The ground-state spin of spins 5/2 on a pentagonal prism with all its sides capped

All 15 sites have spin s = 5/2. H = Σ J Sᵢ·Sⱼ over 35 bonds:
J = 2 on 1–2, 1–5, 2–3, 3–4, 4–5, 6–7, 6–10, 7–8, 8–9, 9–10
J = 1 on 1–6, 1–11, 1–15, 2–7, 2–11, 2–12, 3–8, 3–12, 3–13, 4–9, 4–13, 4–14, 5–10, 5–14, 5–15, 6–11, 6–15, 7–11, 7–12, 8–12, 8–13, 9–13, 9–14, 10–14, 10–15
Without diagonalizing, which total spin from 1/2 to 75/2 has the least energy E(S)? M is the total Sᶻ.

Bounds, including those in the coupled state's steps, are rounded outwards (lower ones down, upper ones up). Differences and the percentage come from the printed bounds.

Lieb–Mattis fails on the loop 1–2–11–1, with its 3 antiferromagnetic bonds. A best collinear state turns 2, 3, 5, 6, 7, 9 down and frustrates 11 bonds, for an energy −281.25 + 2×81.25 = −118.75 and |M| = 15/2. Others tie with it at |M| = 5/2.

S(A) sums the spins on the sites A, and a ⊗ b → c gives the sizes of two spins and of their sum. In a coupled state Sᵢ acts as gᵢS(A) (projection theorem), with g = 1 at first. Joining A to B adds the energy K times the product S(A)·S(B), where K = Σ J gᵢgⱼ over the bonds between them:
  Align S(1,3,7) to 15/2: g = 1/3.
  Align S(4,8,11,15) to 10: g = 1/4.
  Align S(5,6,9) to 15/2: g = 1/3.
  S(1,3,7) with S₂, 15/2 ⊗ 5/2 → 5: product (30 − 63.75 − 8.75)/2 = −21.25, K = 2×2×(1/3) + 1×(1/3) = 5/3, energy −425/12; g scales by (63.75 − 21.25)/30 = 17/12 and −5/12.
  S(1,2,3,7) with S₁₄, 5 ⊗ 5/2 → 15/2: product (63.75 − 30 − 8.75)/2 = 12.5, K = 0, energy 0; g scales by (30 + 12.5)/63.75 = 2/3 and 1/3.
  S(5,6,9) with S₁₀, 15/2 ⊗ 5/2 → 5: product (30 − 63.75 − 8.75)/2 = −21.25, K = 1×(1/3) + 2×2×(1/3) = 5/3, energy −425/12; g scales by (63.75 − 21.25)/30 = 17/12 and −5/12.
  S(5,6,9,10) with S₁₂, 5 ⊗ 5/2 → 15/2: product (63.75 − 30 − 8.75)/2 = 12.5, K = 0, energy 0; g scales by (30 + 12.5)/63.75 = 2/3 and 1/3.
  S(1,2,3,7,14) with S(5,6,9,10,12), 15/2 ⊗ 15/2 → 8: product (72 − 63.75 − 63.75)/2 = −27.75, K = 2×2×(17/54)×(17/54) + 1×(17/54)×(17/54) + 2×1×(−5/18)×(1/3) + 4×1×(17/54)×(1/3) = 2129/2916, energy < −20.260; g scales by 1/2 and 1/2.
  S(1,2,3,5,6,7,9,10,12,14) with S₁₃, 8 ⊗ 5/2 → 21/2: product (120.75 − 72 − 8.75)/2 = 20, K = 2×1×(17/108) = 17/54, energy 170/27; g scales by (72 + 20)/120.75 = 16/21 and 5/21.
  S(1,2,3,5,6,7,9,10,12,13,14) with S(4,8,11,15), 21/2 ⊗ 10 → 1/2: product (0.75 − 120.75 − 110)/2 = −115, K = 8×1×(68/567)×(1/4) + 2×1×(−20/189)×(1/4) + 4×2×(68/567)×(1/4) + 2×1×(8/63)×(1/4) + 2×1×(5/21)×(1/4) = 691/1134, energy < −70.074.
So min E ≤ −2×425/12 − 20.260 + 170/27 − 70.074 < −154.87, with S = 1/2. A matrix-product state certifies E(11/2) ≤ −165.01. Any sector with a lower bound above that is out.

Split H − 9M into solvable pieces and their symmetry images, whose minima add up to a lower bound. M′ is a piece's own M:
  0.25 S₁·S(2,5) is least at 5/2 ⊗ 5 → 5/2: 0.25×(−15) = −3.75 [10 images]
  0.5 S(1,2,11)² − 3.5M′ is least at spin 5/2: 0.5×8.75 − 3.5×(5/2) = −4.375 [10 images]
  0.5 S(1,7)·S(2,6) − M′ is least at 5 ⊗ 5 → 1: 0.5×(−29) − 1×1 = −15.5; likewise S(1,10)·S(5,6), S(2,8)·S(3,7), S(3,9)·S(4,8) and S(4,10)·S(5,9)
Bonds in several pieces get their full J: 1 + 0.5 + 2×0.25 = 2 on 1–2; 2×0.5 = 1 on 1–6 (and bonds equivalent by symmetry). The pieces' fields total 2×3.5 + 2×1 = 9 on 1…10; 2×3.5 = 7 on 11…15. The field missing on single spins costs at most 5×2×(5/2) = 25. Subtract the squares' s(s+1) terms, 131.25. The sum is −10×3.75 − 10×4.375 − 5×15.5 − 25 − 131.25 = −315, so at M = S, E(S) ≥ −315 + 9S. That reaches −165.01 at S ≈ 16.67, and excludes S ≥ 35/2.

A moment bound minimizes ⟨H⟩ requiring only ⟨O†O⟩ ≥ 0 for spin polynomials O of a given degree (at degree 3, scalars and vectors on connected sites), and that S² acts as S(S+1) in the moments used. Optimality adds two facts about a sector's lowest state: ⟨[H, Sᵢ·Sⱼ×Sₖ]⟩ = 0, and ⟨[O, [H, O]]⟩ ≥ 0 for O = Σ c Sᵢ·Sⱼ. Certified bounds on E(S) (costs are for S = 11/2), with a dash where one wasn't run:
S | multiplets | degree 1 (10 moments, <0.1 s) ≥ | degree 2 (339, 0.6 s) ≥ | + optimality (339, 0.6 s) ≥ | + degree 3 (2896, 24 s) ≥ | trial ≤
1/2 | 6.1×10⁸ | −203.04 | −171.17 | −170.06 | – | −163.95
3/2 | 1.2×10⁹ | −203.10 | −171.27 | −170.19 | – | −163.76
5/2 | 1.7×10⁹ | −203.19 | −171.33 | −170.28 | −168.00 | −164.13
7/2 | 2.1×10⁹ | −203.32 | −171.33 | −170.32 | −168.09 | −164.33
9/2 | 2.3×10⁹ | −203.49 | −171.27 | −170.30 | −168.14 | −164.89
11/2 | 2.5×10⁹ | −203.69 | −171.14 | −170.21 | −168.12 | −165.01
13/2 | 2.5×10⁹ | −203.93 | −170.93 | −170.03 | −167.99 | −164.96
15/2 | 2.5×10⁹ | −204.21 | −170.54 | −169.60 | −167.56 | −164.81
17/2 | 2.3×10⁹ | −204.11 | −169.49 | −168.51 | −166.48 | −163.83
19/2 | 2.1×10⁹ | −203.09 | −167.55 | −166.55 | – | −162.24
21/2 | 1.8×10⁹ | −201.15 | −164.69 | – | – | –
23/2 | 1.5×10⁹ | −198.28 | −160.88 | – | – | –
25/2 | 1.3×10⁹ | −194.48 | −156.06 | – | – | –
27/2 | 1.0×10⁹ | −189.77 | −149.99 | – | – | –
29/2 | 7.7×10⁸ | −184.12 | −142.98 | – | – | –
31/2 | 5.8×10⁸ | −177.55 | −135.04 | – | – | –
33/2 | 4.2×10⁸ | −170.06 | −126.15 | – | – | –
The spins not listed are already excluded.

Degree 1 removes none; degree 2 removes S = 21/2 to 33/2; optimality removes none; degree 3 removes none. E(11/2) is enclosed to 3.11 (1.9% of 165.01). The bounds don't decide among S = 1/2 to 19/2. The trial energy for S = 13/2 is 0.05 above that for 11/2, and E(13/2) is enclosed to 3.03.

Uncertified mean ⟨Sᶻᵢ⟩ at M = S = 11/2 in the last relaxation (trial state in brackets): −0.34 (−0.33) on {1…10}, 1.79 (1.76) on {11…15}. Over all sites they add up to M, apart from rounding.